Two-electron density-matrix bounds for ClNB⁻ with N–Cl at 3.3 Å, (14e, 11o)

The model geometry is linear, with these bond lengths in Å: B–N 1.30; N–Cl 1.66. From there N–Cl is set to 3.3 Å, the pieces moving rigidly. H is the Coulomb Hamiltonian of 14 electrons in the 11 natural orbitals of a ¹A₁ CASSCF/cc-pVDZ solution, with 8 inner orbitals (6 a₁, 1 b₁, 1 b₂) kept full. This finite model is defined by its integrals in double precision, and its lower bounds say nothing about the continuum.

Orbitals (C2v labels; main atomic weights):
1 (b₁), 2 (b₂): Cl 3pπ
3 (a₁): Cl 3pσ
4 (a₁): σ(B–N); N 2s 57%, B 2s 17%
5 (b₁), 6 (b₂): π(B–N); N 2p 65%, B 2p 35%
7 (a₁): mixed σ; N 2p 37%, B 2s 36%
8 (a₁): mixed σ; N 2p 35%, B 2p 30%, B 2s 25%
9 (b₁), 10 (b₂): π*(B–N); B 2p 63%, N 2p 35%
11 (a₁): σ*(B–N); B 2p 42%, B 2s 21%, N 2s 19%

The determinant Φ with occupations |22222220000⟩ lies at −538.4021 hartree. E is H's lowest singlet eigenvalue, in millihartree (mEh) from there, and −E will be called the correlation energy. How closely does each positivity condition bound E, and what does it forbid?

Energy bounds are rounded outwards (lower ones down, upper ones up). The gaps and percentages that follow come from the printed numbers, and are rounded down where marked ≥.

⟨H⟩ is linear in the one- and two-electron density matrices (the moments), so its minimum under conditions that every state obeys is a lower bound, here certified in interval arithmetic. The minimizing moments are called the optimum. With annihilators a, occupations n = a†a and their total N, ⟨B†B⟩ ≥ 0 for any linear combination B of monomials aa (D), a†a† (Q) or a†a (G). For aaa (T1) or a†aa (T2), the three-electron terms cancel in ⟨B†B + BB†⟩ ≥ 0. The moments are spin-invariant, and obey the sum rules ⟨X(N − 14)⟩ = ⟨XS_z⟩ = 0 for X = 1 or a†a. So the 14 electrons form 28 singlet and 63 triplet pairs, and the 8 holes 10 and 18. The 1,111 distinct moments fill blocks of these sizes.
operators | A₁ | A₂ | B₁ | B₂
D, Q, spin 0 | 27 | 9 | 15 | 15
D, Q, spin 1 | 16 | 9 | 15 | 15
G, spin 0 | 43 | 18 | 30 | 30
G, spin 1 | 43 | 18 | 30 | 30
T1, spin 1/2 | 130 | 90 | 110 | 110
T1, spin 3/2 | 40 | 45 | 40 | 40
T2, spin 1/2 | 395 | 270 | 333 | 333
T2, spin 3/2 | 170 | 135 | 150 | 150

H couples Φ by V = 182 mEh to a function with occupations |22222202000⟩ that lies Δ = 278 above it, so those two alone reach about Δ/2 − √(V² + Δ²/4) = −90. Full CI (8,412 ¹A₁ functions) gives a state Ψ with the leading weights |22222220000⟩ 0.748, |22222202000⟩ 0.121, |22221211100⟩ 0.027, |22222111010⟩ 0.027, |22221120110⟩ 0.014, |22220220200⟩ 0.013 and occupations 2.000, 2.000, 1.998, 1.984, 1.905, 1.905, 1.657, 0.341, 0.097, 0.097, 0.015. Ψ proves E ≤ −241.64 and is numerically exact, so a lower bound's gap to that is its own slack. Among cheaper upper bounds, CISD (132 functions) gives −200, CISDT (740 functions) gives −208 and CISDTQ (2,580 functions) gives −237.8.

In the ladder, Pauli caps each spin orbital at one electron. An eigenvalue is the least value of a condition's mean square over B with coefficients of norm 1, and the last column has those below −10⁻⁵ of the next two conditions, at each optimum.
conditions | E ≥ | gap | gap over −E | seconds | eigenvalues
D | −19864 | 19622.36 | 8120% | 1.1 | Q −6.0, G −40
D+Pauli | −14361 | 14119.36 | 5843% | 1.4 | Q −1.0, G −12
DQ | −1894 | 1652.36 | 684% | 1.8 | G −3.0, T1 −0.50
DG | −355.9 | 114.26 | 47% | 1.9 | Q −0.24, T1 −0.24
DQG | −277.8 | 36.16 | 15% | 2.5 | T1 −0.032, T2 −0.035
DQG+T1 | −260.80 | 19.16 | 7.9% | 6.2 | T2 −0.0095
DQG+T2 | −244.21 | 2.57 | 1.1% | 63 | T1 −0.00010
DQG+T1+T2 | −244.21 | 2.57 | 1.1% | 71 | –

D alone lets orbital 2 [Cl 3pπ] hold 6.72 electrons, and Pauli closes 28% of the D gap.

The D+Pauli optimum violates Q, for example on orbitals 1, 2 [Cl 3pπ]. For B = a†₁↑a†₂↓, B†B = (1−n₁↑)(1−n₂↓) = 1 − n₁↑ − n₂↓ + n₁↑n₂↓ has the rounded mean 0.000 in Ψ, but −1.000 in that optimum. In all, Q closes 88% of the D+Pauli gap. Imposing this inequality alone gives E ≥ −12988, or 11% of the gain from Q. All of Q on these 2 orbitals gives E ≥ −11461, or 23% of that gain.

The DQ optimum violates G, for example on orbitals 5 [π(B–N)] and 9 [π*(B–N)]. Take B₁ = a†₅↑a₉↓ and B₂ = a†₉↑a₅↓.
rounded mean of | Ψ | DQ
B₁†B₁ = (1−n₅↑)n₉↓ = n₉↓ − n₅↑n₉↓ | 0.028 | −0.273
B₂†B₂ = n₅↓(1−n₉↑) = n₅↓ − n₅↓n₉↑ | 0.932 | −0.273
B₁†B₂ = a†₉↓a₅↑a†₉↑a₅↓ = −a†₉↑a†₉↓a₅↓a₅↑ | 0.131 | 1.227
The last column's −0.273 for B₁ is already impossible, and the cross term makes it worse. For B = B₁ − B₂, ⟨B†B⟩ = −0.273 − 0.273 − 2×1.227 = −3.000, against 0.698 in Ψ. In all, G closes 98% of the DQ gap. Imposing this 2×2 block alone gives E ≥ −1783, or 6.9% of the gain from G. All of G on these 2 orbitals gives E ≥ −1746, or 9.2% of that gain.

The DG optimum violates Q, for example on orbitals 5, 6 [π(B–N)]. Take B₁ = a†₆↑a†₆↓ and B₂ = a†₅↑a†₅↓.
rounded mean of | Ψ | DG
B₁†B₁ = (1−n₆↑)(1−n₆↓) = 1 − n₆↑ − n₆↓ + n₆↑n₆↓ | 0.021 | −0.041
B₂†B₂ = (1−n₅↑)(1−n₅↓) = 1 − n₅↑ − n₅↓ + n₅↑n₅↓ | 0.021 | −0.041
B₁†B₂ = a₆↓a₆↑a†₅↑a†₅↓ = a†₅↑a†₅↓a₆↓a₆↑ | 0.004 | −0.099
The last column's −0.041 for B₁ is already impossible, and the cross term makes it worse. For B = B₁ + B₂, ⟨B†B⟩ = −0.041 − 0.041 − 2×0.099 = −0.280, against 0.050 in Ψ. In all, Q closes 68% of the DG gap. Imposing this 2×2 block alone gives E ≥ −352.2, or 4.7% of the gain from Q. All of Q on these 2 orbitals gives E ≥ −352.1, or 4.9% of that gain.

The DQG optimum violates T1, for example on orbitals 7, 8 [mixed σ]. For B = a₈↓a₈↑a₇↑ (braces are anticommutators), {B†, B} = n₇↑n₈↑n₈↓ + (1−n₇↑)(1−n₈↑)(1−n₈↓) = 1 − n₇↑ − n₈↑ − n₈↓ + n₇↑n₈↑ + n₇↑n₈↓ + n₈↑n₈↓ has the mean 0.007 in Ψ, but −0.015 in that optimum. In all, T1 closes 47% of the DQG gap. Imposing this inequality alone gains next to nothing. All of T1 on these 2 orbitals gives E ≥ −277.6, or 1.2% of the gain from T1.

The DQG optimum violates T2, for example on orbitals 5 [π(B–N)], 8 [mixed σ] and 9 [π*(B–N)]. For B = a†₈↓a₉↑a₅↑, {B†, B} = n₅↑(1−n₈↓)n₉↑ + (1−n₅↑)n₈↓(1−n₉↑) = n₈↓ − n₅↑n₈↓ + n₅↑n₉↑ − n₈↓n₉↑ has the mean 0.005 in Ψ, but −0.011 in that optimum. In all, T2 closes 93% of the DQG gap. Imposing this inequality alone gains next to nothing. All of T2 on these 3 orbitals gives E ≥ −277.5, or 0.9% of the gain from T2.

The DQG+T1 optimum violates T2, for example on orbitals 4 [σ(B–N)], 5, 6 [π(B–N)], 7, 8 [mixed σ] and 9 [π*(B–N)]. Take B₁ = a†₈↓a₉↑a₇↑, B₂ = a†₆↓a₆↑a₅↑, B₃ = a†₉↓a₉↑a₅↑ and B₄ = a†₄↓a₅↑a₄↑, with {B₁†, B₂} = {B₁†, B₄} = 0.
rounded mean of | Ψ | DQG+T1
{B₁†, B₁} = n₇↑(1−n₈↓)n₉↑ + (1−n₇↑)n₈↓(1−n₉↑) = n₈↓ − n₇↑n₈↓ + n₇↑n₉↑ − n₈↓n₉↑ | 0.1592 | 0.1632
{B₂†, B₂} = n₅↑n₆↑(1−n₆↓) + (1−n₅↑)(1−n₆↑)n₆↓ | 0.0207 | 0.0274
{B₃†, B₃} = n₅↑n₉↑(1−n₉↓) + (1−n₅↑)(1−n₉↑)n₉↓ | 0.0174 | 0.0149
{B₄†, B₄} = n₄↑(1−n₄↓)n₅↑ + (1−n₄↑)n₄↓(1−n₅↑) | 0.0038 | 0.0016
{B₁†, B₃} = −[n₉↑ + (1−n₉↑)]a†₇↑a†₉↓a₈↓a₅↑ = −a†₇↑a†₉↓a₈↓a₅↑ | −0.0411 | −0.0459
{B₂†, B₃} = [n₅↑ + (1−n₅↑)]a†₆↑a†₉↓a₉↑a₆↓ = a†₆↑a†₉↓a₉↑a₆↓ | 0.0029 | 0.0068
{B₂†, B₄} = −[n₅↑ + (1−n₅↑)]a†₄↓a†₆↑a₆↓a₄↑ = −a†₄↓a†₆↑a₆↓a₄↑ | 0.0019 | 0.0029
{B₃†, B₄} = −[n₅↑ + (1−n₅↑)]a†₄↓a†₉↑a₉↓a₄↑ = −a†₄↓a†₉↑a₉↓a₄↑ | −0.0008 | −0.0019
For B = B₁ − B₂ + 3B₃ + 3B₄, the last column gives ⟨B†B + BB†⟩ = 0.1632 + 0.0274 + 9×0.0149 + 9×0.0016 − 6×0.0459 − 6×0.0068 − 6×0.0029 − 18×0.0019 = −0.0287, against 0.0809 in Ψ. In all, T2 closes 87% of the DQG+T1 gap. Imposing this 4×4 block alone gives E ≥ −260.67, or 0.8% of the gain from T2. All of T2 on these 6 orbitals gives E ≥ −260.11, or 4.2% of that gain.

The optima's moments, here and above, are uncertified. In this selection, n with no arrow counts both spins, and S is an orbital's spin.
rounded mean of | Ψ | DQG+T1+T2 | DQG+T1 | DQG | DQ
n₁, n₂ | 2.000 | 2.000 | 2.000 | 2.000 | 2.000
n₃ | 1.998 | 1.997 | 1.995 | 1.993 | 1.972
n₄ | 1.984 | 1.983 | 1.979 | 1.976 | 1.002
n₅, n₆ | 1.905 | 1.900 | 1.863 | 1.843 | 1.000
n₇ | 1.657 | 1.655 | 1.655 | 1.654 | 1.004
n₈ | 0.341 | 0.346 | 0.417 | 0.450 | 1.022
n₉, n₁₀ | 0.097 | 0.102 | 0.105 | 0.108 | 1.000
n₁₁ | 0.015 | 0.016 | 0.019 | 0.025 | 1.000
a†₈↑a†₈↓a₇↓a₇↑ | −0.327 | −0.326 | −0.308 | −0.303 | 0.092
a†₉↑a†₉↓a₅↓a₅↑ | −0.131 | −0.133 | −0.138 | −0.132 | −1.227
a†₉↑a†₉↓a₇↓a₇↑ | −0.038 | −0.038 | −0.055 | −0.082 | −0.107
S₈·S₉ | −0.021 | −0.022 | −0.026 | −0.036 | 0.000
S₅·S₇ | −0.021 | −0.022 | −0.028 | −0.026 | 0.000

So −244.21 ≤ E ≤ −241.64. CISD provably holds at least 200/277.8 ≥ 71.9% of the correlation energy by DQG, and 200/244.21 ≥ 81.8% by DQG+T1+T2.